Certifying the spin gap of s-indacene in the Hubbard model

The molecule is C₁₂H₈, with the SMILES C1=CC2=CC3=CC=CC3=CC2=C1. Its 12 carbons, numbered in that order, have one π orbital each, and the 14 bonds are 1–2–…–12, 1–12, 3–11 and 5–9. The Hamiltonian is H = −t Σ hᵢⱼ + U Σ nᵢ↑nᵢ↓, where hᵢⱼ = Σσ (c†ᵢσ cⱼσ + h.c.) hops along a bond. Here t = 1 and U = 1, so energies are in units of t.

For 12 π electrons in this finite lattice model, E(S) is the lowest energy with total spin S. Which spin lies lowest, and by how much?

Bounds are rounded outwards (lower ones down, upper ones up). Gaps and percentages come from the rounded numbers.

The Hückel levels are −2.438, −2, −1.303, −1.139, −0.618 (twice), 0, 0.820, 1.618 (twice), 1.757 and 2.303, so 12 free electrons close a shell below a gap of 0.618. The odd ring on atoms 1, 2, 3, 11 and 12 puts the graph outside Lieb's theorem. The table has the first four of the seven possible spins.

S | multiplets | free electrons | E(S) ≤ (Lanczos vector)
0 | 226,512 | −16.23 | −13.384
1 | 382,239 | −15.61 | −12.930
2 | 196,625 | −14.18 | −11.648
3 | 44,044 | −11.42 | −9.368

The trial states suggest Δ = E(1) − E(0) ≈ 0.454, but a positive lower bound on Δ needs a lower bound on E(1) above −13.384. We minimize ⟨H⟩ over moments for which ⟨A†B⟩ is a positive semidefinite matrix, and verify the dual solution in interval arithmetic. The sector enters as ⟨A†Z⟩ = 0 for Z = Σnᵢ − 12 and the total Sᶻ − S and S⁺, which annihilate a multiplet's top state. Moments are averaged over the four permutations of the atoms that preserve H. Rung 0 draws A and B from 1, cᵢσ, nᵢ, nᵢ↑nᵢ↓, cᵢ↑cᵢ↓ and the spins Sᵢ, and each later rung adds a family, all together with adjoints, spin-rotated images and i ↔ j.

rung | added | moments | seconds | E(0) ≥ | E(1) ≥ | Δ ≥ | Δ ≤
0 | – | 147 and 261 | 0.4 | −16.070 | −15.604 | −2.220 | 3.140
1 | nᵢ↓cᵢ↑ on the 12 atoms | 202 and 371 | 0.4 | −13.651 | −13.182 | 0.202 | 0.721
2 | Sᶻᵢcⱼ↑ + S⁻ᵢcⱼ↓ on the 14 bonds | 439 and 859 | 1.9 | −13.514 | −13.065 | 0.319 | 0.584
3 | Sᶻᵢcₖ↑ + S⁻ᵢcₖ↓ on the 20 pairs i, k two bonds apart | 1034 and 2157 | 17 | −13.440 | −13.010 | 0.374 | 0.510
4 | nᵢcⱼ↑ on the 14 bonds | 1605 and 3330 | 57 | −13.436 | −12.996 | 0.388 | 0.506
5 | c†ᵢσ cⱼσ′ and cᵢσ cⱼσ′ on the 14 bonds | 1842 and 3953 | 81 | −13.436 | −12.995 | 0.389 | 0.506

Rung 1 is the first to prove Δ > 0, and the last bracket is 26% as wide as the expected gap. For the other spins, rung 1 without the condition on S⁺ gives E(S) ≥ −11.871 for all S ≥ 2. So the ground state is a singlet, and these bounds put every other spin at least 0.389 higher. The differences of each rung's two lower bounds, 0.469, 0.449, 0.430, 0.440 and 0.441 from rung 1 on, are only estimates. At rung 3, a rotation-invariant mixture with only ⟨S²⟩ ≥ 2 has 1034 moments and gives E(1) ≥ −13.440, a loss of 0.430. Keeping Sᶻ = 1 but dropping the condition on S⁺ gives −13.010, with no loss at these digits.

Some uncertified moments at rung 5, beside the symmetry-averaged trial states', are:

moment | S = 0, optimum | S = 0, trial | S = 1, optimum | S = 1, trial
⟨Sᶻ₁⟩ | 0.000 | 0.000 | −0.005 | −0.031
⟨Sᶻ₂⟩ | 0.000 | 0.000 | 0.177 | 0.197
⟨Sᶻ₃⟩ | 0.000 | 0.000 | 0.032 | 0.026
⟨Sᶻ₄⟩ | 0.000 | 0.000 | 0.085 | 0.085
⟨h₁₂⟩ | 1.291 | 1.299 | 1.270 | 1.299
⟨h₂₃⟩ | 1.044 | 1.044 | 0.882 | 0.824
⟨h₃₄⟩ | 1.193 | 1.194 | 1.183 | 1.190
⟨h₃,₁₁⟩ | 0.937 | 0.942 | 1.014 | 1.084
electrons per orbital at −1.303 | 1.981 | 1.984 | 1.980 | 1.986
electrons per orbital at −1.139 | 1.985 | 1.983 | 1.984 | 1.982
electrons per orbital at −0.618 | 1.948 | 1.977 | 1.492 | 1.493
electrons per orbital at 0.000 | 0.087 | 0.039 | 0.968 | 0.998

For other values of U the first rungs give these lower bounds on Δ.

U | E(0) ≤ | E(1) ≤ | difference | rung 1 | rung 2 | rung 3
2 | −10.940 | −10.641 | 0.299 | −0.373 | −0.041 | 0.074
4 | −7.382 | −7.283 | 0.099 | −1.205 | −0.552 | −0.352
8 | −4.173 | −4.107 | 0.066 | −1.306 | −0.569 | −0.355
16 | −2.171 | −2.131 | 0.040 | −0.819 | −0.320 | −0.176